Bazley against Temple for masses 3/2, 1 and 50 and charges −1, −1 and 10

In the 3D continuum (ħ = 1), three particles with masses 3/2, 1 and 50 and charges −1, −1 and 10 have
H = p₁²/3 + p₂²/2 + p₃²/100 + 1/r₁₂ − 10/r₁₃ − 10/r₂₃.
E is the bottom of the spectrum at zero total momentum.

Final and intermediate bounds are rounded outwards (lower ones down, upper ones up), with the masses around a fixed centre rounded up. Gaps come from the printed bounds.

1. Bazley's projection. Since p₃² = (p₁ + p₂)² = p₁²/3 − p₂²/2 + (3/2)((2/3)p₁ + p₂)², the kinetic energy is at least that of masses 1.49 and 1.02 around a fixed centre. Without 1/r₁₂ the ground state is exp(−14.9r₁₃ − 10.2r₂₃), at −149/2 − 51 = −251/2, and the next level is 153/4 higher. That alone gives E ≥ −125.5. The bare ground state has ⟨r₁₂⟩ = 3/29.8 + 3/20.4 − (3·14.9² + 7·14.9·10.2 + 3·10.2²)/(2·25.1³) ≤ 0.1832, so by Cauchy–Schwarz 1/r₁₂ is at least 1/0.1832 times its projector. That lifts this one state and leaves the next level where it is.
E ≥ −251/2 + min(1/0.1832, 153/4) = −54979/458 ≥ −120.042. It also shows that H's second level is at least −87.25.

2. Unscreened exponents. For ψ = exp(−14.6r₁₃ − 9.8r₂₃),
Hψ/ψ = −45812/375 + 19/(750r₁₃) − 0.004/r₂₃ + 1/r₁₂ − 2.8616·cos θ, with θ the angle at 3.
1/r₁₃ has mean and standard deviation 14.6, and 1/r₂₃ has 9.8; cos θ has mean 0 and variance 1/3. These are independent. Particle 2's cloud has the potential 1/r − (9.8 + 1/r)e^(−19.6r), and ⟨1/r₁₂²⟩ = ∫k dk/((1 + k²/852.64)(1 + k²/384.16))².
⟨1/r₁₂⟩ = 14.6·9.8·(14.6² + 3·14.6·9.8 + 9.8²)/24.4³ ≈ 7.273186
⟨1/r₁₂²⟩ = 2·143.08²·309.2/117.12² − 8·143.08⁴·ln(14.6/9.8)/117.12³ ≈ 90.98159, so Var(1/r₁₂) ≈ 38.082
⟨1/(r₁₂r₁₃)⟩ = 14.6²·9.8·34.2/24.4² ≈ 119.9992, so their covariance is about 13.811
⟨1/(r₁₂r₂₃)⟩ = 9.8²·14.6·39/24.4² ≈ 91.85228, so their covariance is about 20.575
⟨cos θ/r₁₂⟩ = 143.08²/24.4³ ≈ 1.4093
H's mean is −45812/375 + (19/750)·14.6 − 0.004·9.8 + 7.273186, between −114.562 and −114.561, so E ≤ −114.561. Its variance, about ((19/750)·14.6)² + (0.004·9.8)² + 2.8616²/3 + 38.082 + (19/375)·13.811 − 0.008·20.575 − 5.7232·1.4093, is at most 33.42.
Temple's inequality, mean − variance/(second level − mean), gives E ≥ −114.562 − 33.42/(114.561 − 87.25) ≥ −115.786.

3. Screened exponents. For ψ = exp(−14.3r₁₃ − 9.3r₂₃),
Hψ/ψ = −428693/3750 − 271/(1500r₁₃) − 0.514/r₂₃ + 1/r₁₂ − 2.6598·cos θ.
1/r₁₃ has mean and standard deviation 14.3, and 1/r₂₃ has 9.3.
⟨1/r₁₂⟩ = 14.3·9.3·(14.3² + 3·14.3·9.3 + 9.3²)/23.6³ ≈ 6.98073
⟨1/r₁₂²⟩ = 2·132.99²·290.98/118² − 8·132.99⁴·ln(14.3/9.3)/118³ ≈ 83.9152, so Var(1/r₁₂) ≈ 35.185
⟨1/(r₁₂r₁₃)⟩ = 14.3²·9.3·32.9/23.6² ≈ 112.338, so their covariance is about 12.514
⟨1/(r₁₂r₂₃)⟩ = 9.3²·14.3·37.9/23.6² ≈ 84.1622, so their covariance is about 19.241
⟨cos θ/r₁₂⟩ = 132.99²/23.6³ ≈ 1.3456
H's mean is −428693/3750 − (271/1500)·14.3 − 0.514·9.3 + 6.98073, between −114.702 and −114.701, so E ≤ −114.701. Its variance, about ((271/1500)·14.3)² + (0.514·9.3)² + 2.6598²/3 + 35.185 − (271/750)·12.514 − 1.028·19.241 − 5.3196·1.3456, is at most 35.61.
Temple's inequality gives E ≥ −114.702 − 35.61/(114.701 − 87.25) ≥ −116.000.

4. Retuned exponents, aimed at Temple's bound. For ψ = exp(−14.5r₁₃ − 9.6r₂₃),
Hψ/ψ = −3575623/30000 − 13/(300r₁₃) − 0.208/r₂₃ + 1/r₁₂ − 2.784·cos θ.
1/r₁₃ has mean and standard deviation 14.5, and 1/r₂₃ has 9.6.
⟨1/r₁₂⟩ = 14.5·9.6·(14.5² + 3·14.5·9.6 + 9.6²)/24.1³ ≈ 7.16022
⟨1/r₁₂²⟩ = 2·139.2²·302.41/118.09² − 8·139.2⁴·ln(14.5/9.6)/118.09³ ≈ 88.2238, so Var(1/r₁₂) ≈ 36.955
⟨1/(r₁₂r₁₃)⟩ = 14.5²·9.6·33.7/24.1² ≈ 117.112, so their covariance is about 13.289
⟨1/(r₁₂r₂₃)⟩ = 9.6²·14.5·38.6/24.1² ≈ 88.8104, so their covariance is about 20.072
⟨cos θ/r₁₂⟩ = 139.2²/24.1³ ≈ 1.3843
H's mean is −3575623/30000 − (13/300)·14.5 − 0.208·9.6 + 7.16022, between −114.653 and −114.652, so E ≤ −114.652. Its variance, about ((13/300)·14.5)² + (0.208·9.6)² + 2.784²/3 + 36.955 − (13/150)·13.289 − 0.416·20.072 − 5.568·1.3843, is at most 26.72.
Temple's inequality gives E ≥ −114.653 − 26.72/(114.652 − 87.25) ≥ −115.629.

Result: −115.629 ≤ E ≤ −114.701. Relative to the trial state's total binding, 114.701, the gaps are 9.4% (no repulsion), 4.7% (Bazley), 0.95% (Temple, unscreened exponents), 1.1% (Temple, screened exponents) and 0.81% (Temple, retuned exponents). A large basis gives −114.744 (uncertified), 0.885 above the lower bound and 0.043 below the upper. By Eckart's inequality, the ground state's weight in exp(−14.3r₁₃ − 9.3r₂₃) is at least (114.701 − 87.25)/(115.629 − 87.25) ≥ 0.967.

Second case. Three particles with masses 3/2, 1 and 50 and charges −1/2, −1 and 10 have
H = p₁²/3 + p₂²/2 + p₃²/100 + 1/(2r₁₂) − 5/r₁₃ − 10/r₂₃.

1. Bazley's projection. Since p₃² = (p₁ + p₂)² = −p₁²/2 + p₂²/3 + (2/3)((3/2)p₁ + p₂)², the kinetic energy is at least that of masses 1.53 and 0.994 around a fixed centre. Without 1/(2r₁₂) the ground state is exp(−7.65r₁₃ − 9.94r₂₃), at −153/8 − 49.7 = −68.825, and the next level is 459/32 higher. That alone gives E ≥ −68.825. The bare ground state has ⟨r₁₂⟩ = 3/15.3 + 3/19.88 − (3·7.65² + 7·7.65·9.94 + 3·9.94²)/(2·17.59³) ≤ 0.2548, so by Cauchy–Schwarz 1/(2r₁₂) is at least (1/2)/0.2548 times its projector.
E ≥ −68.825 + min((1/2)/0.2548, 459/32) ≥ −66.863. It also shows that H's second level is at least −54.482.

2. Unscreened exponents. For ψ = exp(−7.28r₁₃ − 9.8r₂₃),
Hψ/ψ = −12595597/187500 − 2/(1875r₁₃) − 0.004/r₂₃ + 1/(2r₁₂) − 1.42688·cos θ, with θ the angle at 3.
1/r₁₃ has mean and standard deviation 7.28, and 1/r₂₃ has 9.8; cos θ has mean 0 and variance 1/3. These are independent. Particle 2's cloud has the potential 1/r − (9.8 + 1/r)e^(−19.6r), and ⟨1/r₁₂²⟩ = ∫k dk/((1 + k²/211.9936)(1 + k²/384.16))².
⟨1/r₁₂⟩ = 7.28·9.8·(7.28² + 3·7.28·9.8 + 9.8²)/17.08³ ≈ 5.198580
⟨1/r₁₂²⟩ = 2·71.344²·149.0384/43.0416² − 8·71.344⁴·ln(9.8/7.28)/43.0416³ ≈ 46.32411, so Var(1/r₁₂) ≈ 19.2989
⟨1/(r₁₂r₁₃)⟩ = 7.28²·9.8·26.88/17.08² ≈ 47.85666, so their covariance is about 10.0110
⟨1/(r₁₂r₂₃)⟩ = 9.8²·7.28·24.36/17.08² ≈ 58.38282, so their covariance is about 7.43674
⟨cos θ/r₁₂⟩ = 71.344²/17.08³ ≈ 1.02153
H's mean is −12595597/187500 − (2/1875)·7.28 − 0.004·9.8 + (1/2)·5.198580, between −64.625 and −64.624, so E ≤ −64.624. Its variance, about ((2/1875)·7.28)² + (0.004·9.8)² + 1.42688²/3 + (1/4)·19.2989 − (2/1875)·10.0110 − 0.004·7.43674 − 1.42688·1.02153, is at most 4.007.
Temple's inequality, mean − variance/(second level − mean), gives E ≥ −64.625 − 4.007/(64.624 − 54.482) ≥ −65.021.

3. Screened exponents. For ψ = exp(−7r₁₃ − 9.7r₂₃),
Hψ/ψ = −1944277/30000 − 29/(150r₁₃) − 0.106/r₂₃ + 1/(2r₁₂) − 1.358·cos θ.
1/r₁₃ has mean and standard deviation 7, and 1/r₂₃ has 9.7.
⟨1/r₁₂⟩ = 7·9.7·(7² + 3·7·9.7 + 9.7²)/16.7³ ≈ 5.055766
⟨1/r₁₂²⟩ = 2·67.9²·143.09/45.09² − 8·67.9⁴·ln(9.7/7)/45.09³ ≈ 43.85210, so Var(1/r₁₂) ≈ 18.291
⟨1/(r₁₂r₁₃)⟩ = 7²·9.7·26.4/16.7² ≈ 44.99236, so their covariance is about 9.6020
⟨1/(r₁₂r₂₃)⟩ = 9.7²·7·23.7/16.7² ≈ 55.97021, so their covariance is about 6.9293
⟨cos θ/r₁₂⟩ = 67.9²/16.7³ ≈ 0.98990
H's mean is −1944277/30000 − (29/150)·7 − 0.106·9.7 + (1/2)·5.055766, between −64.663 and −64.662, so E ≤ −64.662. Its variance, about ((29/150)·7)² + (0.106·9.7)² + 1.358²/3 + (1/4)·18.291 − (29/150)·9.6020 − 0.106·6.9293 − 1.358·0.98990, is at most 4.142.
Temple's inequality gives E ≥ −64.663 − 4.142/(64.662 − 54.482) ≥ −65.070.

4. Retuned exponents, aimed at Temple's bound. For ψ = exp(−7.16r₁₃ − 9.77r₂₃),
Hψ/ψ = −39769301/600000 − 313/(3750r₁₃) − 0.0346/r₂₃ + 1/(2r₁₂) − 1.399064·cos θ.
1/r₁₃ has mean and standard deviation 7.16, and 1/r₂₃ has 9.77.
⟨1/r₁₂⟩ = 7.16·9.77·(7.16² + 3·7.16·9.77 + 9.77²)/16.93³ ≈ 5.140334
⟨1/r₁₂²⟩ = 2·69.9532²·146.7185/44.1873² − 8·69.9532⁴·ln(9.77/7.16)/44.1873³ ≈ 45.30995, so Var(1/r₁₂) ≈ 18.887
⟨1/(r₁₂r₁₃)⟩ = 7.16²·9.77·26.7/16.93² ≈ 46.65712, so their covariance is about 9.8523
⟨1/(r₁₂r₂₃)⟩ = 9.77²·7.16·24.09/16.93² ≈ 57.44140, so their covariance is about 7.2203
⟨cos θ/r₁₂⟩ = 69.9532²/16.93³ ≈ 1.0084
H's mean is −39769301/600000 − (313/3750)·7.16 − 0.0346·9.77 + (1/2)·5.140334, between −64.648 and −64.647, so E ≤ −64.647. Its variance, about ((313/3750)·7.16)² + (0.0346·9.77)² + 1.399064²/3 + (1/4)·18.887 − (313/3750)·9.8523 − 0.0346·7.2203 − 1.399064·1.0084, is at most 3.363.
Temple's inequality gives E ≥ −64.648 − 3.363/(64.647 − 54.482) ≥ −64.979.

Result: −64.979 ≤ E ≤ −64.662. Relative to the trial state's total binding, 64.662, the gaps are 6.4% (no repulsion), 3.4% (Bazley), 0.56% (Temple, unscreened exponents), 0.63% (Temple, screened exponents) and 0.49% (Temple, retuned exponents). A large basis gives −64.675 (uncertified). By Eckart's inequality, the ground state's weight in exp(−7r₁₃ − 9.7r₂₃) is at least (64.662 − 54.482)/(64.979 − 54.482) ≥ 0.969.